Three-index conditions on a few orbitals: isocyanosilylene (HSiNC) with C–N at 2.4 Å, (8e, 8o)

The model geometry is planar Cs, with these bond lengths in Å: Si–N 1.77; C–N 1.18; Si–H 1.44. Angles: Si–N–C 180°, H–Si–N 99°. From there C–N is set to 2.4 Å, the pieces moving rigidly. H is the Coulomb Hamiltonian of 8 electrons in the 8 natural orbitals of a ¹A′ CASSCF/def2-SVP solution, with 10 inner orbitals (9 a′, 1 a″) kept full. This finite model is defined by its integrals in double precision, and its lower bounds say nothing about the continuum.

Orbitals (Cs labels; main atomic weights):
1 (a′): C 2s
2 (a″): π(Si–N, C–N); N 2p 74%, Si 3p 14%
3 (a′): σ(C–N); N 2p 57%, C 2p 24%
4 (a′): in-plane π(C–N); N 2p 49%, C 2p 48%
5 (a′): in-plane π*(C–N); C 2p 52%, N 2p 46%
6 (a′): σ*(C–N); C 2p 75%, N 2p 17%
7 (a″): π*(C–N); C 2p 86%, N 2p 14%
8 (a″): π*(Si–N); Si 3p 61%, N 2p 11%, non-valence 25%

The determinant Φ with occupations |22220000⟩ lies at −381.0541 hartree. E is H's lowest singlet eigenvalue, in millihartree (mEh) from there, and −E will be called the correlation energy. On which orbitals must T1 and T2′ be imposed to mend the DQG lower bound?

Energy bounds are rounded outwards (lower ones down, upper ones up). The gaps and percentages that follow come from the printed numbers.

⟨H⟩ is linear in the one- and two-electron density matrices (the moments), so its minimum under conditions that every state obeys is a lower bound, here certified in interval arithmetic. The minimizing moments are called the optimum. With annihilators a, occupations n = a†a and their total N, ⟨B†B⟩ ≥ 0 for any linear combination B of monomials aa (D), a†a† (Q) or a†a (G). For aaa (T1) or a†aa (T2), the three-electron terms cancel in ⟨B†B + BB†⟩ ≥ 0. T2′ is ⟨B†B + CC†⟩ ≥ 0, where C is of type a†aa and B adds single annihilators to it. The moments are spin-invariant, and obey the sum rules ⟨X(N − 8)⟩ = ⟨XS_z⟩ = 0 for X = 1 or a†a.

Full CI (900 ¹A′ functions) gives a state Ψ with the leading weights |22220000⟩ 0.483, |22202000⟩ 0.196, |21211010⟩ 0.054, |22111100⟩ 0.049, |21120110⟩ 0.031, |21102110⟩ 0.029 and occupations 1.955, 1.764, 1.743, 1.326, 0.676, 0.268, 0.243, 0.025. With such a weight, Φ may lie well above the Hartree–Fock determinant, which would make relative gaps look smaller. Another singlet lies only about 20 mEh higher, so an optimum may resemble a mixture of states more than Ψ. Ψ proves E ≤ −326.32 and is numerically exact, so a lower bound's gap to that is its own slack. DQG gives E ≥ −360.3 in 0.4 s, a gap of 33.98 mEh, or 10% of the correlation energy.

Restricted to k orbitals, T1 and T2′ are matrices with one row for each operator, or k(2k² − k + 1) spin-adapted rows. The DQG optimum, with (uncertified) occupations 1.914, 1.687, 1.786, 1.310, 0.630, 0.226, 0.397, 0.050, violates them by over 10⁻⁵ on 6 of the 28 pairs, 42 of the 56 triples and 70 of the 70 quadruples of orbitals. An eigenvalue is the least value of a condition's mean square over B with coefficients of norm 1. Each line below adds the conditions on one of the most violated sets to DQG, or on all sets of a size at once, as separate matrices.
orbitals | rows | lowest eigenvalue | E ≥ | DQG gap closed
{4,5} | 14 | −0.010 | −360.2 | 0.3%
{1,7} | 14 | −0.0099 | −360.0 | 0.9%
{1,4,5} | 48 | −0.022 | −358.5 | 5.3%
{1,3,6} | 48 | −0.018 | −358.2 | 6.2%
{1,2,7} | 48 | −0.018 | −359.2 | 3.2%
{3,4,5,6} | 116 | −0.037 | −358.5 | 5.3%
{1,3,4,5} | 116 | −0.029 | −357.6 | 7.9%
{1,4,5,6} | 116 | −0.027 | −357.1 | 9.4%
{1,4,5,7} | 116 | −0.022 | −358.1 | 6.5%
all pairs | 392 | – | −359.5 | 2.4%
all triples | 2688 | – | −354.1 | 18%
all quadruples | 8120 | – | −349.4 | 32%

Now grow the best of those quadruples, 1 [C 2s], 4 [in-plane π(C–N)], 5 [in-plane π*(C–N)] and 6 [σ*(C–N)], by adding each time the orbital that exposes the lowest eigenvalue. The DQG optimum violates T1 on the set. Take B₁ = a₅↓a₅↑a₄↑ and B₂ = a₅↑a₄↓a₄↑ (braces are anticommutators).
rounded mean of | Ψ | DQG
{B₁†, B₁} = n₄↑n₅↑n₅↓ + (1−n₄↑)(1−n₅↑)(1−n₅↓) = 1 − n₄↑ − n₅↑ − n₅↓ + n₄↑n₅↑ + n₄↑n₅↓ + n₅↑n₅↓ | 0.002 | 0.019
{B₂†, B₂} = n₄↑n₄↓n₅↑ + (1−n₄↑)(1−n₄↓)(1−n₅↑) | 0.002 | 0.007
{B₁†, B₂} = −[n₄↑n₅↑ − (1−n₄↑)(1−n₅↑)]a†₅↓a₄↓ = (1 − n₄↑ − n₅↑)a†₅↓a₄↓ | 0.000 | −0.022
In the last column the cross term's size exceeds the Cauchy–Schwarz limit √(0.019×0.007) = 0.012. For B = B₁ + B₂, ⟨B†B + BB†⟩ = 0.019 + 0.007 − 2×0.022 = −0.018, against 0.004 in Ψ.
The DQG optimum violates T2′ on the set. Take B₁ = a†₁↓a₄↑a₁↑ and B₂ = a†₁↓a₅↑a₁↑.
rounded mean of | Ψ | DQG
{B₁†, B₁} = n₁↑(1−n₁↓)n₄↑ + (1−n₁↑)n₁↓(1−n₄↑) = n₁↓ − n₁↑n₁↓ + n₁↑n₄↑ − n₁↓n₄↑ | 0.001 | 0.000
{B₂†, B₂} = n₁↑(1−n₁↓)n₅↑ + (1−n₁↑)n₁↓(1−n₅↑) | 0.001 | 0.000
{B₁†, B₂} = [n₁↑(1−n₁↓) − (1−n₁↑)n₁↓]a†₄↑a₅↑ = (n₁↑ − n₁↓)a†₄↑a₅↑ | 0.000 | 0.013
In the last column B₁ has a mean square of about zero, which by Cauchy–Schwarz leaves no room for such a cross term. For B = B₁ − B₂, ⟨B†B + BB†⟩ = 0.000 + 0.000 − 2×0.013 = −0.026, against 0.002 in Ψ. With 116 rows on {1,4,5,6} (0.4 s), E ≥ −357.1: 9.4% of the DQG gap is closed.

Adding orbital 2, 3, 7 or 8 would expose an eigenvalue of −0.015, −0.034, −0.015 or −0.0019, so 3 [σ(C–N)] is next. The previous optimum violates T1 on the enlarged set. Take B₁ = a₃↑a₁↓a₁↑ and B₂ = a₆↓a₆↑a₃↑.
rounded mean of | Ψ | optimum
{B₁†, B₁} = n₁↑n₁↓n₃↑ + (1−n₁↑)(1−n₁↓)(1−n₃↑) = 1 − n₁↑ − n₁↓ − n₃↑ + n₁↑n₁↓ + n₁↑n₃↑ + n₁↓n₃↑ | 0.854 | 0.886
{B₂†, B₂} = n₃↑n₆↑n₆↓ + (1−n₃↑)(1−n₆↑)(1−n₆↓) | 0.009 | 0.007
{B₁†, B₂} = [n₃↑ + (1−n₃↑)]a†₁↑a†₁↓a₆↓a₆↑ = a†₁↑a†₁↓a₆↓a₆↑ | −0.063 | −0.110
In the last column the cross term's size exceeds the Cauchy–Schwarz limit √(0.886×0.007) = 0.079. For B = B₁ + 6B₂, ⟨B†B + BB†⟩ = 0.886 + 36×0.007 − 12×0.110 = −0.182, against 0.422 in Ψ.
The previous optimum violates T2′ on the enlarged set. Take B₁ = a†₅↓a₆↓a₆↑ and B₂ = a†₄↑a₆↑a₃↑.
rounded mean of | Ψ | optimum
{B₁†, B₁} = (1−n₅↓)n₆↑n₆↓ + n₅↓(1−n₆↑)(1−n₆↓) = n₅↓ − n₅↓n₆↑ − n₅↓n₆↓ + n₆↑n₆↓ | 0.273 | 0.316
{B₂†, B₂} = n₃↑(1−n₄↑)n₆↑ + (1−n₃↑)n₄↑(1−n₆↑) | 0.040 | 0.010
{B₁†, B₂} = −[n₆↑ + (1−n₆↑)]a†₄↑a†₆↓a₅↓a₃↑ = −a†₄↑a†₆↓a₅↓a₃↑ | −0.080 | −0.074
In the last column the cross term's size exceeds the Cauchy–Schwarz limit √(0.316×0.010) = 0.056. For B = B₁ + 4B₂, ⟨B†B + BB†⟩ = 0.316 + 16×0.010 − 8×0.074 = −0.116, against 0.273 in Ψ. With 230 rows on {1,3,4,5,6} (0.8 s), E ≥ −352.8: 22% of the DQG gap is closed.

Adding orbital 2, 7 or 8 would expose an eigenvalue of −0.016, −0.015 or −0.0080, so 2 [π(Si–N, C–N)] is next. The previous optimum violates T1 on the enlarged set. Take B₁ = a₄↓a₄↑a₂↑, B₂ = a₅↓a₅↑a₂↑ and B₃ = a₅↓a₄↑a₂↑.
rounded mean of | Ψ | optimum
{B₁†, B₁} = n₂↑n₄↑n₄↓ + (1−n₂↑)(1−n₄↑)(1−n₄↓) = 1 − n₂↑ − n₄↑ − n₄↓ + n₂↑n₄↑ + n₂↑n₄↓ + n₄↑n₄↓ | 0.5871 | 0.5338
{B₂†, B₂} = n₂↑n₅↑n₅↓ + (1−n₂↑)(1−n₅↑)(1−n₅↓) | 0.2897 | 0.2676
{B₃†, B₃} = n₂↑n₄↑n₅↓ + (1−n₂↑)(1−n₄↑)(1−n₅↓) | 0.0169 | 0.0076
{B₁†, B₂} = [n₂↑ + (1−n₂↑)]a†₄↑a†₄↓a₅↓a₅↑ = a†₄↑a†₄↓a₅↓a₅↑ | −0.4000 | −0.3552
{B₁†, B₃} = [n₂↑n₄↑ − (1−n₂↑)(1−n₄↑)]a†₄↓a₅↓ = −(1 − n₂↑ − n₄↑)a†₄↓a₅↓ | 0.0238 | 0.0179
{B₂†, B₃} = [n₂↑n₅↓ − (1−n₂↑)(1−n₅↓)]a†₅↑a₄↑ = −(1 − n₂↑ − n₅↓)a†₅↑a₄↑ | −0.0177 | 0.0061
For B = 2B₁ + 3B₂ − 5B₃, the last column gives ⟨B†B + BB†⟩ = 4×0.5338 + 9×0.2676 + 25×0.0076 − 12×0.3552 − 20×0.0179 − 30×0.0061 = −0.0698, against 0.6332 in Ψ.
The previous optimum violates T2′ on the enlarged set. Take B₁ = a†₂↑a₆↑a₁↑ and B₂ = a†₂↓a₆↓a₁↑.
rounded mean of | Ψ | optimum
{B₁†, B₁} = n₁↑(1−n₂↑)n₆↑ + (1−n₁↑)n₂↑(1−n₆↑) = n₂↑ − n₁↑n₂↑ + n₁↑n₆↑ − n₂↑n₆↑ | 0.042 | 0.007
{B₂†, B₂} = n₁↑(1−n₂↓)n₆↓ + (1−n₁↑)n₂↓(1−n₆↓) | 0.042 | 0.001
{B₁†, B₂} = −[n₁↑ + (1−n₁↑)]a†₂↓a†₆↑a₆↓a₂↑ = −a†₂↓a†₆↑a₆↓a₂↑ | −0.003 | −0.012
In the last column the cross term's size exceeds the Cauchy–Schwarz limit √(0.007×0.001) = 0.003. For B = B₁ + B₂, ⟨B†B + BB†⟩ = 0.007 + 0.001 − 2×0.012 = −0.016, against 0.078 in Ψ. With 402 rows on {1,2,3,4,5,6} (0.9 s), E ≥ −351.6: 26% of the DQG gap is closed.

Adding orbital 7 or 8 would expose an eigenvalue of −0.035 or −0.020, so 7 [π*(C–N)] is next. With 644 rows on {1,2,3,4,5,6,7} (2.6 s), E ≥ −345.18: 44% of the DQG gap is closed.

Orbital 8 [π*(Si–N)] comes last. With 968 rows on {1,2,3,4,5,6,7,8} (7.1 s), E ≥ −332.78: 81% of the DQG gap is closed, and 6.46 mEh (2.0% of the correlation energy) is left.

So 7 of the 8 orbitals, with 67% of the rows, bring 55% of what all 8 gain.